Bounds on ⟨1/r₂⟩ and ⟨p₁·p₂⟩ in the lowest S state of charges −2, −1, +4 with masses 1, 1, ∞

Particles 1, 2 and 3 have charges −2, −1, +4 and masses 1, 1, ∞, and move in continuous space. With ħ = 1,
H = p₁²/2 + p₂²/2 − 8/r₁ − 4/r₂ + 2/r₁₂,
where r₁ and r₂ are measured from particle 3.
The S sector has L = 0 and even parity. Enclose ⟨1/r₂⟩ and ⟨p₁·p₂⟩ in the lowest S state of the exact problem.

Bounds and intervals are rounded outwards (lower ends down, upper ends up). Percentages come from the printed bounds.

Let E(h) be the sector's lowest level for H + hO. The exact state of H is a trial function for it, so E(h) ≤ E(0) + h⟨O⟩, and for h > 0
(E(h) − E(0))/h ≤ ⟨O⟩ ≤ (E(0) − E(−h))/h.
Both sides need lower bounds on E(±h), but only an upper bound on E(0), which Rayleigh–Ritz gives. The lower bounds are Temple's E ≥ ⟨H⟩ − σ²/(ρ − ⟨H⟩), with σ² the variance of Lehmann's optimal function. The number ρ bounds the second level of H ± hO from below. It comes from a comparison atom with a fixed centre, by Bazley's projection, which replaces 1/r₁₂ by the inverse of the matrix of r₁₂ on a few hydrogenic states. If each energy is enclosed to within δ, then for small h the interval's width is about |E″|h + 2δ/h, and the two errors balance at h = √(2δ/|E″|). There is no bound where no trial function gets below ρ at one of ±h.

O = 1/r₂ in the S state. The functions are
ψ = P(Ω) exp(−8r₁ − 3.4r₂) + P(Ω − 1) exp(−14r₁ − 14r₂),
where each P(n) is any polynomial of degree n in r₁, r₂, r₁₂ (absent for n < 0).
h | ⟨O⟩ at Ω = 3 (30 terms, 0.3 s) | ⟨O⟩ at Ω = 4 (55 terms, 1 s) | ⟨O⟩ at Ω = 6 (140 terms, 8 s)
0.2 | [2.31, 2.83] | [2.41, 2.71] | [2.42, 2.70]
0.06 | [2.12, 3.02] | [2.47, 2.65] | [2.521, 2.603]
0.02 | [1.3, 3.8] | [2.41, 2.71] | [2.546, 2.578]
0.006 | [−1.5, 6.6] | [2.12, 3.01] | [2.549, 2.574]
0.002 | [−10, 15] | [1.2, 3.9] | [2.536, 2.588]
0.0006 | [−38, 43] | [−1.9, 7.0] | [2.48, 2.65]
At h = −0.006, H + hO = 0.5p₁² + 0.5p₂² − 8/r₁ − 4.006/r₂ + 2/r₁₂. Without the repulsion its second level is 1s2s at −34.006, and projecting on 7 states gives −32.637, which rounds down to ρ = −32.64. The last column's entry at h = 0.006 comes from E(−0.006) ≥ −34.4944126, E(0) ≤ −34.4789689 and E(0.006) ≥ −34.4636701, and the others likewise from bounds that aren't shown. The Ritz functions themselves give ⟨O⟩ = 2.562, 2.562 and 2.562, uncertified. Second differences of Ritz values give |E″| ≈ 1.3, so the balance predicts h ≈ 0.19 at Ω = 3 (δ = 0.024), h ≈ 0.063 at Ω = 4 (δ = 0.0026) and h ≈ 0.0087 at Ω = 6 (δ = 4.9e-5).

O = p₁·p₂ in the S state.
h | ⟨O⟩ at Ω = 3 (30 terms, 0.2 s) | ⟨O⟩ at Ω = 4 (55 terms, 1 s) | ⟨O⟩ at Ω = 6 (140 terms, 9 s)
0.1 | no bound | no bound | no bound
0.03 | [−0.6, 2.2] | [0.31, 0.75] | [0.39, 0.56]
0.01 | [−2.1, 3.4] | [0.18, 0.83] | [0.443, 0.505]
0.003 | [−8, 9] | [−0.5, 1.5] | [0.449, 0.499]
0.001 | [−24, 26] | [−2.2, 3.2] | [0.42, 0.53]
0.0003 | [−81, 82] | [−9, 10] | [0.31, 0.64]
At h = −0.003, |p₁·p₂| ≤ (p₁² + p₂²)/2 gives H + hO ≥ 0.4985p₁² + 0.4985p₂² − 8/r₁ − 4/r₂ + 2/r₁₂. Without the repulsion its second level is 1s2s at −34.102, and projecting on 7 states gives −32.731, which rounds down to ρ = −32.74. The last column's entry at h = 0.003 comes from E(−0.003) ≥ −34.480465, E(0) ≤ −34.478968 and E(0.003) ≥ −34.477620, and the others likewise from bounds that aren't shown. The Ritz functions themselves give ⟨O⟩ = 0.476, 0.474 and 0.474, uncertified. Second differences of Ritz values give |E″| ≈ 5.0, so the balance predicts h ≈ 0.0044 at Ω = 6 (δ = 4.9e-5), and is quoted only where it fits the table.

What follows, from the best two ends in each table.
2.549 ≤ ⟨1/r₂⟩ ≤ 2.574, a width of 0.98% of its midpoint. By Jensen's inequality ⟨r₂⟩ ≥ 0.388.
0.449 ≤ ⟨p₁·p₂⟩ ≤ 0.499, a width of 11% of its midpoint. The two momenta are provably positively correlated.